Is there a gap in a weighted Motzkin chain?

Each site of an infinite chain has the states |0⟩, |u⟩, |d⟩, and H = Σhᵢ, where hᵢ acts on 2 consecutive sites as P₁ + P₂ + P₃ + P₄, with orthogonal projectors on
P₁: |0u⟩ − 2|u0⟩
P₂: |d0⟩ − 3|0d⟩
P₃: |00⟩ − 3|ud⟩
P₄: |du⟩
Bound Δ, the infimum of the positive spectrum over all finite defects and domain walls between zero-energy states.

All bounds are rounded outwards (lower ones down, upper ones up). The percentage width comes from the printed bounds, as does the percentage after “at least”, which is rounded down.

The moves conserve the count N(u) − N(d). Up to period 3, the repeating patterns on which no term acts are u and d.

Upper bounds. H maps a finite defect in such patterns only to other shapes and positions of it, and any positive level among these is at least Δ (z is the Bloch phase per step, tried at ±1). A search of hundreds of defects for low levels gave these examples:
- …ddd uuu… cannot move. On it H = 1.
- …ddd 0 ddd… only hops, in steps of 1. On it 10H = 10 − 3z − 3z⁻¹. At z = 1 this is 2/5.
- …uuu 0 uuu… only hops, in steps of 1. On it 5H = 5 − 2z − 2z⁻¹. At z = 1 this is 1/5.
- …ddd 00 uuu… reaches more than 1000 shapes. Keeping 3, 10, 40, 200, 1000 of them, always adding the narrowest neighbour (widths up to 3, 4, 6, 13, 27), and minimizing ⟨H²⟩/⟨H⟩, which ignores zero modes, gives Δ ≤ 0.890, 0.300, 0.0933, 0.0900, 0.0900.

On 3 sites, h₁+h₂ splits the strings on which it acts into connected classes:
000 0ud u0d ud0: [[2,−3,0,−3], [−3,11,−4,0], [0,−4,17,−3], [−3,0,−3,10]]/10, characteristic polynomial 5000x⁴ − 20000x³ + 25000x² − 10000x + 9, eigenvalues 0.000902, 0.958, 1.04, 2.00
00u 0u0 u00 uud udu: [[3,−4,0,0,−3], [−4,10,−4,0,0], [0,−4,9,−3,0], [0,0,−3,9,0], [−3,0,0,0,19]]/10, characteristic polynomial (x − 1)(625x⁴ − 2500x³ + 3025x² − 1050x + 36), eigenvalues 0.0384, 0.515, 1, 1.49, …
00d 0d0 udd d00 dud: [[10,−3,−3,0,0], [−3,10,0,−3,0], [−3,0,9,0,0], [0,−3,0,2,−3], [0,0,0,−3,19]]/10, characteristic polynomial (x − 1)(10000x⁴ − 40000x³ + 49100x² − 18200x + 729), eigenvalues 0.0454, 0.577, 1, 1.42, …
0uu u0u uu0: [[1,−2,0], [−2,5,−2], [0,−2,4]]/5, eigenvalues 0, 3/5, 7/5
0du d0u du0: [[19,−3,0], [−3,3,−4], [0,−4,18]]/10, characteristic polynomial (x − 2)(25x² − 50x + 7), eigenvalues (5 − 3√2)/5, (5 + 3√2)/5, 2
0dd d0d dd0: [[9,−3,0], [−3,10,−3], [0,−3,1]]/10, eigenvalues 0, 7/10, 13/10
duu (and 1 more with this spectrum): 1

Lower bounds. Let εₘ be the least nonzero level of m consecutive terms with open ends. Terms more than 1 apart commute, so their products are ≥ 0, and ‖h‖ ≤ 1. Squaring the block and adding its translates, as Knabe did, then gives Δ ≥ (mεₘ − 1)/(m − 1), which no length below makes positive. More flexibly, a semidefinite program makes Σᵢⱼhᵢhⱼ/(m − |i − j|) − γΣhᵢ/m + Y⊗1 − 1⊗Y ≥ 0 on the block, where Y acts on the excited states of m − 1 terms, within each class of strings that they connect. Over all translates Y cancels and only distant products are missing, so H² ≥ γH and Δ ≥ γ.
m | largest matrix | εₘ ≥ | in the class of | unknowns in Y | γ | seconds
2 | 5 | 0.000902 | 000 | 4 | fails (≈ −0.92) | 0.03
3 | 12 | 0.00746 | 0000 | 54 | fails (≈ −0.033) | 0.04
4 | 30 | 0.0145 | 00000 | 371 | 0.0317 | 0.2
5 | 76 | 0.0212 | 000000 | 2625 | 0.0556 | 5
6 | 196 | 0.0277 | 0000000 | – | not run | 0.2

What mattered at m = 4. Each version of that inequality is limited by a worst block state (uncertified), whose products at distance 0, 1, … add up to about the best γ, in units of its energy. With Y = 0 it has 46, 50, 4, <1% of its energy on successive terms, whereas Y forces equal shares.
version | % of its energy in the leading parts of h | products by distance | γ
Y = 0 | P₃: 50, P₄: 48, P₁: 2 | 1.000, −1.283, ≈0, ≈0 | none
no products beyond distance 1 | P₄: 44, P₃: 38, P₁: 11, P₂: 7 | 1.000, −1.317 | none
full | P₄: 49, P₃: 34, P₁: 13, P₂: 4 | 1.0000, −1.2218, 0.2369, 0.0166 | 0.0317

So 0.0556 ≤ Δ ≤ 0.0900, a width of 38% of the upper bound. The level ε₆ ≤ 0.0278, with 5, 19, 26, 25, 19, 6% of its energy on successive terms, lies at least 50% below Δ: the ends put it inside the bulk gap.